Quantum Max Cut on a triangle-free graph with 12 vertices and 16 edges

On 12 qubits, hᵢⱼ = (1 − SWAPᵢⱼ)/2 projects on a singlet. Bound the top eigenvalue λ of Σ hᵢⱼ over the 16 edges 1–2, 1–11, 2–3, 2–9, 3–4, 3–6, 4–5, 5–6, 5–9, 6–7, 7–8, 8–9, 9–10, 9–12, 10–11, 11–12.

Bounds are rounded outwards (lower ones down, upper ones up). Percentages come from the printed bounds, and the share of λ that the matching achieves is rounded down.

Any state's score bounds λ from below. A maximum cut, {1,3,5,7,8,10,12} | {2,4,6,9,11}, misses 2–9, 7–8, and scores 14/2 as a product state. Singlets on the matching 1–2, 3–6, 4–5, 7–8, 9–12, 10–11 leave 1/4 on the other edges, and score 6 + 10/4 = 8.5.

From above, a star of d edges has Σh ≤ (d+1)/2, so the positive parts of 2⟨h⟩ − 1 form a fractional matching. Its dual, yᵢ + yⱼ ≥ 1 with y = 1 on {2,4,6,7,9,11} (0 elsewhere), gives λ ≤ (16 + 6)/2 = 11.

Squares of Hermitian operators are nonnegative, and expand by h² = h and {hᵢⱼ, hᵢₖ} = (hᵢⱼ + hᵢₖ − hⱼₖ)/2.
  (7 − 5h₁,₂ − 3h₂,₃ − 2h₂,₉)² = 49 − 32.5h₁,₂ − 22.5h₂,₃ − 16h₂,₉ − 7.5h₁,₃ − 5h₁,₉ − 3h₃,₉, weight 27
  (7 − 2h₂,₃ − 4(h₃,₄ + h₃,₆))² = 49 − 16h₂,₃ − 28(h₃,₄ + h₃,₆) − 4(h₂,₄ + h₂,₆) − 8h₄,₆, weight 22
  (3 − 2(h₃,₄ + h₄,₅))² = 9 − 6(h₃,₄ + h₄,₅) − 2h₃,₅, weight 55
  (9 − 5(h₄,₅ + h₅,₆) − 3h₅,₉)² = 81 − 45(h₄,₅ + h₅,₆) − 30h₅,₉ − 12.5h₄,₆ − 7.5(h₄,₉ + h₆,₉), weight 14
  (5 − 3(h₃,₆ + h₅,₆) − 2h₆,₇)² = 25 − 13.5(h₃,₆ + h₅,₆) − 10h₆,₇ − 4.5h₃,₅ − 3(h₃,₇ + h₅,₇), weight 24
  (4 − 2h₆,₇ − 3h₇,₈)² = 16 − 9h₆,₇ − 12h₇,₈ − 3h₆,₈, weight 80
  (5 − (h₂,₉ + h₅,₉) − 2(h₈,₉ + h₉,₁₀ + h₉,₁₂))² = 25 − 5.5(h₂,₉ + h₅,₉) − 10(h₈,₉ + h₉,₁₀ + h₉,₁₂) − 0.5h₂,₅ − (h₂,₈ + h₂,₁₀ + h₂,₁₂ + h₅,₈ + h₅,₁₀ + h₅,₁₂) − 2(h₈,₁₀ + h₈,₁₂ + h₁₀,₁₂), weight 96
  (2 − (h₁,₁₁ + h₁₀,₁₁ + h₁₁,₁₂))² = 4 − 2(h₁,₁₁ + h₁₀,₁₁ + h₁₁,₁₂) − 0.5(h₁,₁₀ + h₁,₁₂ + h₁₀,₁₂), weight 480
The weighted sum is ≥ 0, with constant 27×49 + 22×49 + 55×9 + 14×81 + 24×25 + 80×16 + 96×25 + 480×4 = 10230. Dropping non-edges, each coefficient of −h should reach 960:
  1–2: 27×32.5 = 877.5, short by 82.5
  1–11: 480×2 = 960
  2–3: 27×22.5 + 22×16 = 959.5, short by 0.5
  2–9: 27×16 + 96×5.5 = 960
  3–4: 22×28 + 55×6 = 946, short by 14
  3–6: 22×28 + 24×13.5 = 940, short by 20
  4–5: 55×6 + 14×45 = 960
  5–6: 14×45 + 24×13.5 = 954, short by 6
  5–9: 14×30 + 96×5.5 = 948, short by 12
  6–7: 24×10 + 80×9 = 960
  7–8: 80×12 = 960
  8–9: 96×10 = 960
  9–10, 9–12: 96×10 = 960
  10–11, 11–12: 480×2 = 960
Since h ≤ 1, λ ≤ (10230 + 135)/960 < 10.7969.

Diagonalization certifies 9.9256 ≤ λ ≤ 9.9257. Measured from the lower end, the stars are 11% off and these squares 8.8%. At level k of a hierarchy, a semidefinite program finds the best sum of squares of degree-k polynomials in Paulis or swaps:
  Pauli level 1 (56 moments): λ ≤ 14.1875, 43% off
  swap level 1 (1136 moments, 0.6 s): λ ≤ 10.0858, 1.6% off
  Pauli level 2 (1136 moments, 1 s): λ ≤ 9.9622, 0.37% off

Uncertified ⟨h⟩ at swap level 1 (in brackets, the top eigenstate), for one edge of each symmetry class: 0.84 (0.91) on 1–2, 0.48 (0.37) on 1–11, 0.56 (0.49) on 2–3, 0.37 (0.31) on 2–9, 0.67 (0.69) on 3–4, 0.68 (0.70) on 3–6, 0.77 (0.75) on 4–5, 0.66 (0.70) on 5–6, 0.41 (0.37) on 5–9, 0.55 (0.43) on 6–7, 0.84 (0.92) on 7–8, 0.52 (0.42) on 8–9, 0.66 (0.71) on 9–10, 0.71 (0.73) on 10–11. The relaxation puts 12.044 on the 36 pairs within {1…9}, where a total spin ≥ 1/2 allows (9 − 1)(9 + 3)/8 = 12. That constraint alone gives 10.0829, closing 2% of the gap.

By the printed squares alone, the matching achieves 8.5/10.7969 ≥ 78.7% of λ.